3 fermions (2 up, 1 down) with Coulomb and linear forces in 3D

In the 3D continuum (ħ = 1), 3 fermions (2 up, 1 down) have H = Σ pᵢ²/2 + Σ (−1/rᵢⱼ + 5rᵢⱼ), with 3 pairs. Bound the lowest energy E at zero total momentum.

Final and intermediate bounds are rounded outwards (lower ones down, upper ones up), with their coefficients rounded in the safe direction. Gaps come from the printed numbers.

1. Hall and Post's identity. At zero total momentum Σ pᵢ² = Σ (pᵢ − pⱼ)²/3, so H is 2/3 of a sum over pairs of h = −∇² − 3/(2r) + 15r/2. Total spin at least 1/2 makes at least 3·3·1/8 + 3/8 = 3/2 of the 3 pairs triplets on average, and those are odd in r. Odd levels lie higher, so that least number is the worst case.

2. A Coulomb envelope. Positive powers of r are convex in 1/r, so they lie above their tangents, and −∇² − g/r ≥ −g²/(2ℓ + 2)² at angular momentum ℓ.
Touching at r = 0.54, h ≥ −∇² + 8.1 − 3.687/r ≥ 8.1 − 3.687²/4 ≥ 4.7015 for even pairs.
Touching at r = 0.96, h ≥ −∇² + 14.4 − 8.412/r ≥ 14.4 − 8.412²/16 ≥ 9.9773 for odd pairs.
So E ≥ 4.7015 + 9.9773 ≥ 14.678.

3. Local energies. If φu > 0 and Q = r(h − ε)(φu)/φ ≥ 0, then h ≥ ε at that angular momentum, by Barta's inequality. The polynomial u is the series solution of Q = 0, cut off and rounded down.
Even pairs are lowest at ℓ = 0.
ε = 5.5, φ = exp(−2.6r): Q = −ru″ − (2 − 5.2r)u′ + (3.7 − 12.26r + 7.5r²)u.
Then u = 1 + 1.85r gives Q ≥ 4.205r − 15.19r² + 13.87r³ ≥ 0, as 15.19² ≤ 4·4.205·13.87.
ε = 5.9, φ = exp(−3.4r): Q = −ru″ − (2 − 6.8r)u′ + (5.3 − 17.46r + 7.5r²)u.
Then u = 1 + 2.65r + 2.43r² gives Q ≥ 0.025r + 7.158r² − 22.56r³ + 18.22r⁴ ≥ 0, as 22.56² ≤ 4·7.158·18.22.
ε = 6.09, φ = exp(−4r): Q = −ru″ − (2 − 8r)u′ + (6.5 − 22.09r + 7.5r²)u.
Then u = 1 + 3.25r + 4.17r² + 2.46r³ gives Q ≥ 0.015r + 0.0125r² + 7.289r³ − 23.07r⁴ + 18.45r⁵ ≥ 0, as 23.07² ≤ 4·7.289·18.45.
Odd pairs are lowest at ℓ = 1.
ε = 10.3, φ = r·exp(−3r): Q = −ru″ − (4 − 6r)u′ + (10.5 − 19.3r + 7.5r²)u.
Then u = 1 + 2.6r gives Q ≥ 0.1 + 23.6r − 42.7r² + 19.5r³ ≥ 0, as 42.7² ≤ 4·23.6·19.5.
ε = 10.8, φ = r·exp(−3.4r): Q = −ru″ − (4 − 6.8r)u′ + (12.1 − 22.36r + 7.5r²)u.
Then u = 1 + 3.02r + 3.47r² gives Q ≥ 0.02 + 0.018r + 29.15r² − 54.94r³ + 26.02r⁴ ≥ 0, as 54.94² ≤ 4·29.15·26.02.
ε = 11.0, φ = r·exp(−4r): Q = −ru″ − (4 − 8r)u′ + (14.5 − 27r + 7.5r²)u.
Then u = 1 + 3.62r + 5.44r² + 4.20r³ gives Q ≥ 0.02 + 0.05r + 0.08r² + 41.97r³ − 72.6r⁴ + 31.5r⁵ ≥ 0, as 72.6² ≤ 4·41.97·31.5.
The first polynomials give E ≥ 5.5 + 10.3 = 15.8, and the last E ≥ 6.09 + 11.0 = 17.09.

4. A trial state. Fill the unit oscillator's orbitals, labelled by Cartesian quanta: (0,0,0) (1,0,0) for spin up; (0,0,0) for spin down. The pair distribution follows from the form factors ⟨a|e^(ik·r)|b⟩, quoted without e^(−x/2), where x = k²/2. Each mode contributes the Laguerre polynomial Lₙ(y) on the diagonal, and the squared modulus (m!/n!)y^(n−m)[Lₘ^(n−m)(y)]² between m < n quanta, with y half the square of that component of k. The squared form factors between different orbitals average to x/3 for (0,0,0)(1,0,0).
Averaged over directions, the square of the diagonal form factors' sum is 9 − 2x + x²/5.
Exchange removes the sum of all squared moduli, 2 + x²/5 (spin up) and 1 (spin down).
Halving the rest, Σ⟨e^(ik·rᵢⱼ)⟩ = (3 − x)e^(−x). By Fourier transformation, xʲe^(−x) adds to ⟨rˢ⟩ the Gaussian's value times (−s/2)(1 − s/2)…(j − 1 − s/2).
In Σ⟨1/rᵢⱼ⟩ the powers of x count as 1, 1/2 times √(2/π), which gives (3 − 1/2)·√(2/π) ≥ 1.9947.
In Σ⟨rᵢⱼ⟩ the powers of x count as 1, −1/2 times 2√(2/π), which gives (3 + 1/2)·2√(2/π) ≤ 5.5852.
No particle can lose a quantum, so the centre of mass is in its ground state, and the relative motion has the oscillator energy 1 + 3 = 4, half of it kinetic.

5. The upper bound. Stretching that state by t gives ⟨H⟩ ≤ 2/t² − 1.9947/t + 27.926t. At t = 0.48, E ≤ 17.930.

Result: 17.09 ≤ E ≤ 17.930. Relative to the trial state's kinetic energy, 2/0.48² ≈ 8.68, the gaps are 37.5% (Coulomb envelope), 24.5% (first polynomial) and 9.7% (last polynomial). The pair's numerical solution, which guided each ε, would give 17.600 (uncertified).

Second case. 3 fermions (2 up, 1 down) have H = Σ pᵢ²/2 + Σ (−1/rᵢⱼ + 12rᵢⱼ), with 3 pairs.

1. Hall and Post's identity. At zero total momentum Σ pᵢ² = Σ (pᵢ − pⱼ)²/3, so H is 2/3 of a sum over pairs of h = −∇² − 3/(2r) + 18r. Total spin at least 1/2 makes at least 3·3·1/8 + 3/8 = 3/2 of the 3 pairs triplets on average, and those are odd in r.

2. A Coulomb envelope.
Touching at r = 0.42, h ≥ −∇² + 15.12 − 4.6752/r ≥ 15.12 − 4.6752²/4 ≥ 9.655 for even pairs.
Touching at r = 0.73, h ≥ −∇² + 26.28 − 11.0922/r ≥ 26.28 − 11.0922²/16 ≥ 18.590 for odd pairs.
So E ≥ 9.655 + 18.590 ≥ 28.24.

3. Local energies.
Even pairs are lowest at ℓ = 0.
ε = 11.2, φ = exp(−3.5r): Q = −ru″ − (2 − 7r)u′ + (5.5 − 23.45r + 18r²)u.
Then u = 1 + 2.75r gives Q ≥ 10.92r − 46.49r² + 49.5r³ ≥ 0, as 46.49² ≤ 4·10.92·49.5.
ε = 11.8, φ = exp(−4.6r): Q = −ru″ − (2 − 9.2r)u′ + (7.7 − 32.96r + 18r²)u.
Then u = 1 + 3.8r + 5.2r² gives Q ≥ 0.1 + 0.06r + 28.4r² − 103r³ + 93.6r⁴ ≥ 0, as 103² ≤ 4·28.4·93.6.
ε = 12.2, φ = exp(−5.3r): Q = −ru″ − (2 − 10.6r)u′ + (9.1 − 40.29r + 18r²)u.
Then u = 1 + 4.55r + 8.22r² + 6.97r³ gives Q ≥ 0.025r + 0.1065r² + 35.78r³ − 132.9r⁴ + 125.4r⁵ ≥ 0, as 132.9² ≤ 4·35.78·125.4.
Odd pairs are lowest at ℓ = 1.
ε = 19.3, φ = r·exp(−3.4r): Q = −ru″ − (4 − 6.8r)u′ + (12.1 − 30.86r + 18r²)u.
Then u = 1 + 3.0r gives Q ≥ 0.1 + 25.8r − 74.6r² + 54r³ ≥ 0, as 74.6² ≤ 4·25.8·54.
ε = 20.0, φ = r·exp(−4.5r): Q = −ru″ − (4 − 9r)u′ + (16.5 − 40.25r + 18r²)u.
Then u = 1 + 4.1r + 6.4r² gives Q ≥ 0.1 + 0.3r + 73.7r² − 184r³ + 115r⁴ ≥ 0, as 184² ≤ 4·73.7·115.
ε = 20.4, φ = r·exp(−5.2r): Q = −ru″ − (4 − 10.4r)u′ + (19.3 − 47.44r + 18r²)u.
Then u = 1 + 4.8r + 9.5r² + 9.5r³ gives Q ≥ 0.1 + 0.12r + 0.238r² + 115r³ − 280r⁴ + 171r⁵ ≥ 0, as 280² ≤ 4·115·171.
The first polynomials give E ≥ 11.2 + 19.3 = 30.5, and the last E ≥ 12.2 + 20.4 = 32.6.

4. A trial state. As in the last case.

5. The upper bound. Stretching that state by t gives ⟨H⟩ ≤ 2/t² − 1.9947/t + 67.023t. At t = 0.37, E ≤ 34.02.

Result: 32.6 ≤ E ≤ 34.02. Relative to the trial state's kinetic energy, 2/0.37² ≈ 14.6, the gaps are 39.6% (Coulomb envelope), 24.1% (first polynomial) and 9.7% (last polynomial). The pair's numerical solution would give 33.57 (uncertified).